Casimir bounds for a Heisenberg magnet on the infinite square lattice with pendant sites

Site i has spin sᵢ and spin vector Sᵢ (ħ = 1), for which its name also stands. Letters name the sites of a cell, subscripts give the cell's coordinates, and H is the sum of h over all translations. Enclose the ground-state energy per cell, e₀, for
  (a) h = 5a₀₀·a₁₀ + 5a₀₀·a₀₁ + 2a₀₀·b₀₀, with all spins 1
  (b) h = 4a₀₀·a₁₀ + 4a₀₀·a₀₁ + 5a₀₀·b₀₀, with all spins 3/2
  (c) h = 3a₀₀·a₁₀ + 3a₀₀·a₀₁ + a₀₀·b₀₀, with all spins 1
  (d) h = 2a₀₀·a₁₀ + 2a₀₀·a₀₁ + a₀₀·b₀₀, with all spins 3/2

(a) Giving each term its own lowest eigenvalue, e₀ ≥ −24. Larger blocks can do better, and the addition of angular momenta solves some of them. Translates of a term count as the same term.

If the spins of two groups of sites add up to p ≥ q, the scalar product of their spin vectors is at least −q(p + 1). Allowing stars (a site with some of its neighbours), write h as the sum of the left sides in
  (1/2)a₁₁·(a₁₀ + a₀₁ + a₂₁ + a₁₂) ≥ −(1/2)·1·5 = −5/2
  2a₁₁·(a₁₀ + a₀₁ + b₁₁ + a₂₁ + a₁₂) ≥ −2·1·6 = −12
The shared terms add up: (1/2)·2 + 2·2 = 5 for a₀₀·a₀₁, a₀₀·a₁₀. So e₀ ≥ −29/2 = −14.5. Allowing bipartite blocks (two groups with every bond between them) gains nothing.

For an upper bound, take the state, repeated under the translations (x, y) with x + y even, with
  a₀₀ᶻ = b₁₀ᶻ = 1, a₁₀ᶻ = b₀₀ᶻ = −1
A bond between separate factors of the state gives ⟨Sᵢᶻ⟩⟨Sⱼᶻ⟩. Two cells give e₀ ≤ [5·(−1) + 5·(−1) + 2·(−1) + 5·(−1) + 5·(−1) + 2·(−1)]/2 = −12.

Hence −14.5 ≤ e₀ ≤ −12, a gap of 21% of the trial energy's depth below the spectrum's mean (at 0).

(b) Term by term, e₀ ≥ −195/4.

Allowing stars, write h as the sum of the left sides in
  3a₀₀·b₀₀ ≥ −3·(3/2)·(5/2) = −45/4
  2a₁₁·(a₁₀ + a₀₁ + b₁₁ + a₂₁ + a₁₂) ≥ −2·(3/2)·(17/2) = −51/2
Here 3 + 2 = 5 for a₀₀·b₀₀; 2·2 = 4 for a₀₀·a₀₁, a₀₀·a₁₀. So e₀ ≥ −147/4 = −36.75. Allowing bipartite blocks gains nothing.

For an upper bound, take the state, repeated under the translations (x, y) with x + y even, with
  a₀₀ᶻ = b₀₁ᶻ = 3/2, a₀₁ᶻ = b₀₀ᶻ = −3/2
Two cells give e₀ ≤ [4·(3/2)·(−3/2) + 4·(3/2)·(−3/2) + 5·(3/2)·(−3/2) + 4·(−3/2)·(3/2) + 4·(−3/2)·(3/2) + 5·(−3/2)·(3/2)]/2 = −117/4 = −29.25.

Hence −36.75 ≤ e₀ ≤ −29.25, a gap of 26% of the trial energy's depth below the spectrum's mean (at 0).

(c) Term by term, e₀ ≥ −14.

Allowing stars, write h as the sum of the left sides in
  (1/2)a₁₁·(a₁₀ + a₀₁ + a₂₁ + a₁₂) ≥ −(1/2)·1·5 = −5/2
  a₁₁·(a₁₀ + a₀₁ + b₁₁ + a₂₁ + a₁₂) ≥ −1·6 = −6
Here (1/2)·2 + 1·2 = 3 for a₀₀·a₀₁, a₀₀·a₁₀. So e₀ ≥ −17/2 = −8.5. Allowing bipartite blocks gains nothing.

For an upper bound, take the state, repeated under the translations (x, y) with x + y even, with
  a₀₀ᶻ = b₀₁ᶻ = 1, a₀₁ᶻ = b₀₀ᶻ = −1
Two cells give e₀ ≤ [3·(−1) + 3·(−1) − 1 + 3·(−1) + 3·(−1) − 1]/2 = −7.

Hence −8.5 ≤ e₀ ≤ −7, a gap of 21% of the trial energy's depth below the spectrum's mean (at 0).

(d) Term by term, e₀ ≥ −75/4.

Allowing stars, write h as the sum of the left sides in
  a₁₁·(a₁₀ + a₀₁ + b₁₁ + a₂₁ + a₁₂) ≥ −(3/2)·(17/2) = −51/4
Here 1·2 = 2 for a₀₀·a₀₁, a₀₀·a₁₀. So e₀ ≥ −51/4 = −12.75. Allowing bipartite blocks gains nothing.

For an upper bound, take the state, repeated under the translations (x, y) with x + y even, with
  a₀₀ᶻ = b₀₁ᶻ = −3/2, a₁₀ᶻ = b₀₀ᶻ = 3/2
Two cells give e₀ ≤ [2·(−3/2)·(3/2) + 2·(−3/2)·(3/2) + (−3/2)·(3/2) + 2·(3/2)·(−3/2) + 2·(3/2)·(−3/2) + (3/2)·(−3/2)]/2 = −45/4 = −11.25.

Hence −12.75 ≤ e₀ ≤ −11.25, a gap of 13% of the trial energy's depth below the spectrum's mean (at 0).